The saturation field of the Hubbard model with exchange on the square lattice with flux π

Spin-½ electrons move on an infinite two-dimensional lattice with sites A and B in each cell. Each cell's bonds, with the far end's cell offset in brackets, are of two types:
  α: A–B, B–A(1,0), with t = 1
  β: A–A(0,1), with t = 1; B–B(0,1), with t = −1
Each site has four bonds.

  H = Σ_bonds [−t T_ij + J S_i·S_j] + Σ_sites (U/2) q_i²,

with T_ij = Σ_σ (c†_iσ c_jσ + h.c.), q_i = n_i − 1 and S_i the spin at i. Here J = 0.4 and U = 16. There is n = 1 electron per site. A field adds −ω times the total Sᶻ. What is the least ω = ω_c at which the state with all spins up is a ground state?

Bounds are rounded outwards (lower ones down, upper ones up), and Lanczos's values of Δ up; a tiny safety margin can shift even round values. Percentages come from the printed bounds.

A lower bound on ω_c. The polarized state cannot hop, and is an eigenstate of H with energy 0.2 per site. If one flipped spin changes H by Δ, a dilute gas of them wins for ω < −Δ. Apply S⁻_A − S⁻_B, summed over the cells R with phase exp(ik·R) at k = (0, π). Lanczos's recursion from this state has the diagonal elements −1.6, 15.3, 15.2, 15.2, 15.2 and squared couplings 16, 4, 12, 20/3. Two vectors give Δ = 6.85 − √(71.4025 + 16) ≤ −2.4989, and further ones −2.5099, −2.5103 and −2.5103.
A larger basis has every configuration, up to translation, that H reaches in a few steps from a flip within one site. With 122 of them, the lowest Δ is about −1.304 at k = (0, 0), −2.510 at (0, π), −1.118 at (π/2, 0), −1.910 at (2π/3, 2π/3), −0.661 at (π, 0), −1.293 at (π, π/2) and −1.912 at (π, π). At k = (0, π) the proved bounds are:
steps | configurations | ω_c is at least
1 | 10 | 2.4989
2 | 26 | 2.5099
3 | 50 | 2.5103
Going on to 626 configurations adds nothing at this precision.
The flip can also fall apart. A hole at k = (0, 0) changes H by at most 4.7716, and a distant down electron at k = (0, 0) by at most 4.7716, which together prove nothing.

An upper bound. Spread the terms of one cell of H − ωSᶻ over equivalent places in a cluster operator h, or in several (I, II, …). The whole is then a positive sum of symmetric copies of these, so if all spins up is lowest in each, it is an exact ground state. The table has the least ω for which this was proved, with each type of term's total shared equally and with the shares optimized. In equal sharing, each of several clusters counts once for every symmetric copy that it has per cell. All sites are equivalent. Symmetries may change signs of c, so within a type a hopping on a bond of opposite t counts with a minus sign. Sites are named by position, so B10 is site B of cell (1,0).
row | sites | bonds | equal weights | optimized | excess over 2.5103 | seconds
(a) | A00 B00; A00 A01 | 1α; 1β | 4.746 | 4.746 | 89% | <0.1
(b) | A00 B00 A01 | 1α 1β | 4.624 | 3.717 | 48% | <0.1
(c) | A00 B00 A01 B01 | 2α 2β | 3.311 | 3.311 | 32% | <0.1
(d) | A00 B00 B01 A10 | 2α 1β | 5.877 | 3.289 | 31% | 0.1
(e) | A00 B00 A01 B01 A02 | 2α 3β | 3.831 | 3.072 | 22% | 0.5
(f) | B00 A01 B01 B02 A11 | 2α 2β | 5.786 | 2.911 | 16% | 0.1
(g) | A00 B00 A01 B01 A02 B02 | 3α 4β | 3.301 | 2.980 | 19% | 0.6
(h) | A00 B00 A01 B01 B02 A11 | 3α 3β | 4.359 | 2.805 | 12% | 0.6
(i) | A00 B00 A01 B01 A02 B02 A11 | 4α 4β | 3.792 | 2.737 | 9.0% | 3

Row (a), with sites numbered from 1 as listed, has bonds α 12 in I and β 12 in II. At ω = 4.75, take
  h on I = −2 T_12 + 0.8 S_1·S_2 + 8(q_1² + q_2²)/2 − 4.75(Sᶻ_1 + Sᶻ_2)/2.
  h on II = −2 T_12 + 0.8 S_1·S_2 + 8(q_1² + q_2²)/2 − 4.75(Sᶻ_1 + Sᶻ_2)/2.
All spins up has −2.175 and −2.175. With Sᶻ lower by ½, 1, 3/2, … the lowest levels exceed that by about 2.99, 0.002, 5.36, 4.75 on I; 2.99, 0.002, 5.36, 4.75 on II. So ω_c ≤ 4.75. The table's 4.746 has a separate certificate, not shown, with less rounded coefficients.

Row (b) has bonds α 12, β 13. At ω = 3.72, take
  h = −2 T_12 − 2 T_13 + 0.8 S_1·S_2 + 0.8 S_1·S_3 + 13.458 q_1² + 1.271 q_2² + 1.271 q_3² − 3.719 Sᶻ_1 − 1.86 Sᶻ_2 − 1.861 Sᶻ_3.
All spins up has −3.32. The levels exceed that by about 1.41, 0.002, 1.80, 1.45, 6.90, 7.44. So ω_c ≤ 3.72. The table's 3.717 has a separate certificate.

Row (f) has bonds α 23 35, β 13 34. At ω = 2.92, take
  h = −2(T_23 + T_35)/2 + 2(T_13 + T_34)/2 + 0.8(S_2·S_3 + S_3·S_5)/2 + 0.8(S_1·S_3 + S_3·S_4)/2 + 1.472(q_1² + q_4²)/2 + 1.473(q_2² + q_5²)/2 + 13.055 q_3² − 1.463(Sᶻ_1 + Sᶻ_4)/2 − 1.463(Sᶻ_2 + Sᶻ_5)/2 − 2.914 Sᶻ_3.
All spins up has −2.52. The levels exceed that by about 0.70, 0.004, 0.90, 0.42, 1.38, 0.92, 1.90, 1.45, 5.76, 5.84. So ω_c ≤ 2.92. The table's 2.911 has a separate certificate.

Row (h) has bonds α 12 34 46, β 13 24 45. At ω = 2.81, take
  h = −0.194 T_12 − 1.016 T_34 − 0.79 T_46 − 0.194 T_13 + 1.016 T_24 + 0.79 T_45 + 1.329 S_1·S_2 − 0.303 S_3·S_4 − 0.226 S_4·S_6 + 1.329 S_1·S_3 − 0.303 S_2·S_4 − 0.226 S_4·S_5 − 0.69 q_1² + 1.286 q_2² + 1.286 q_3² + 13.105 q_4² + 0.507 q_5² + 0.506 q_6² − 2.799 Sᶻ_1 − 1.406 Sᶻ_2 − 1.406 Sᶻ_3 − 0.009 Sᶻ_4.
All spins up has −2.41. The levels exceed that by about 0.002, 0.001, 0.008, 0.004, 0.01, 0.008, 0.02, 0.01, 1.35, 1.05, 2.84, 5.62. So ω_c ≤ 2.81. The table's 2.805 has a separate certificate.

Row (i) is best, and equal weights reach only 3.301. Result: 2.5103 ≤ ω_c ≤ 2.737. So no larger complex can lie more than 0.2267 per flip below the best of the trial states. The upper bound comes from row (i), by a separate certificate that is not shown.